Building the Kantorovich potential of three electrons on 6 sites of a face-centred cubic lattice

A finite lattice model has three electrons, at most one per site. With coordinates in units of 1/√2, the sites are A (2,1,0), B (0,3,0), C (0,0,1), D (0,2,1), E (1,3,1), F (1,2,2). The Coulomb pair energy 60/r is rounded to w = 60, 42, 35, 30, 27 at squared distances r² = 1, 2, 3, 4, 5. The mean occupations are ρ = A 0.2, B 0.6, C 0.5, D 0.5, E 0.6, F 0.6. A plan is a mixture of configurations (lists of occupied sites) with these means, and V is the least mean repulsion of any plan. No quantum state with these occupations has less.

The pair energies are
   B  C  D  E  F
A 30 35 35 35 35
B    27 60 60 35
C       42 27 35
D          60 60
E             60

Given any potential u on the sites, call a configuration's repulsion minus its sum of u its net energy. If c is the lowest of the 20 net energies, averaging gives V ≥ c + Σ u_i ρ_i. Start from the Hartree potential Σ_{j≠i} w_ij ρ_j, rounded: u = A 95, B 107, C 81, D 136, E 123, F 112. The lowest is ADE, with c = 130 − 95 − 136 − 123 = −224, so V ≥ −224 + 332.7 = 108.7.

If every lowest configuration has at most k electrons in a set S, but ρ(S) > k, raising u on S by δ gains δ(ρ(S) − k), until a fuller configuration ties. Each step scans many sets for an S with a large gain. It lists the configurations that are lowest, then one that ties with them soonest and its present net energy.
1. S = BCEF has ρ = 2.3 but gets 1 from ADE. ABF has 2 there, at 100 − 95 − 107 − 112 = −214, so δ = 10. Now u = (95, 117, 91, 136, 133, 122), c = −234, V ≥ 121.7.
2. S = BDEF has ρ = 2.3 but gets 2 from ABF, ADE. BDF has 3 there, at 155 − 117 − 136 − 122 = −220, so δ = 14. Now u = (95, 131, 91, 150, 147, 136), c = −262, V ≥ 125.9.
3. S = BCE has ρ = 1.7 but gets 1 from ABF, ADE, BDF. BCF has 2 there, at 97 − 131 − 91 − 136 = −261, so δ = 1. Now u = (95, 132, 92, 150, 148, 136), c = −263, V ≥ 126.6.
4. S = BE has ρ = 1.2 but gets 1 from ABF, ADE, BCF, BDF. BEF has 2 there, at 155 − 132 − 148 − 136 = −261, so δ = 2. Now u = (95, 134, 92, 150, 150, 136), c = −265, V ≥ 127.
5. S = BCDE has ρ = 2.2 but gets at most 2 from ABF, ADE, BCF, BDF, BEF. CDE has 3 there, at 129 − 92 − 150 − 150 = −263, so δ = 2. Now u = (95, 136, 94, 152, 152, 136), c = −269, V ≥ 127.4.

The lowest configurations can now be mixed into ρ, and such a plan attains the bound:
probability | configuration | repulsion | sum of u
0.3 | BCF | 27 + 35 + 35 = 97 | 366
0.2 | ADE | 35 + 35 + 60 = 130 | 399
0.2 | BEF | 60 + 35 + 60 = 155 | 424
0.2 | CDE | 42 + 27 + 60 = 129 | 398
0.1 | BDF | 60 + 35 + 60 = 155 | 424
Hence V = 0.3·97 + 0.2·130 + 0.2·155 + 0.2·129 + 0.1·155 = 127.4, which is 38.6 below the mean field, Σ_{i<j} w_ij ρ_i ρ_j = 166. Relative to that 38.6, the gap was 48% initially, 15% after step 1, 2.1% after step 3 and 1.0% after step 4.

An error in the potential leaves the bound valid, at this price:
change | a lowest configuration | change in c | change in Σ u_i ρ_i | loss
u_B + 5 | BCF | −5 | 3 | 2
u_B − 5 | ADE | 0 | −3 | 3
u_E + 5 | ADE | −5 | 3 | 2
u_E − 5 | BCF | 0 | −3 | 3
u_F + 5 | BCF | −5 | 3 | 2
u_F − 5 | ADE | 0 | −3 | 3
u_C + 5 | BCF | −5 | 2.5 | 2.5
u_C − 5 | ADE | 0 | −2.5 | 2.5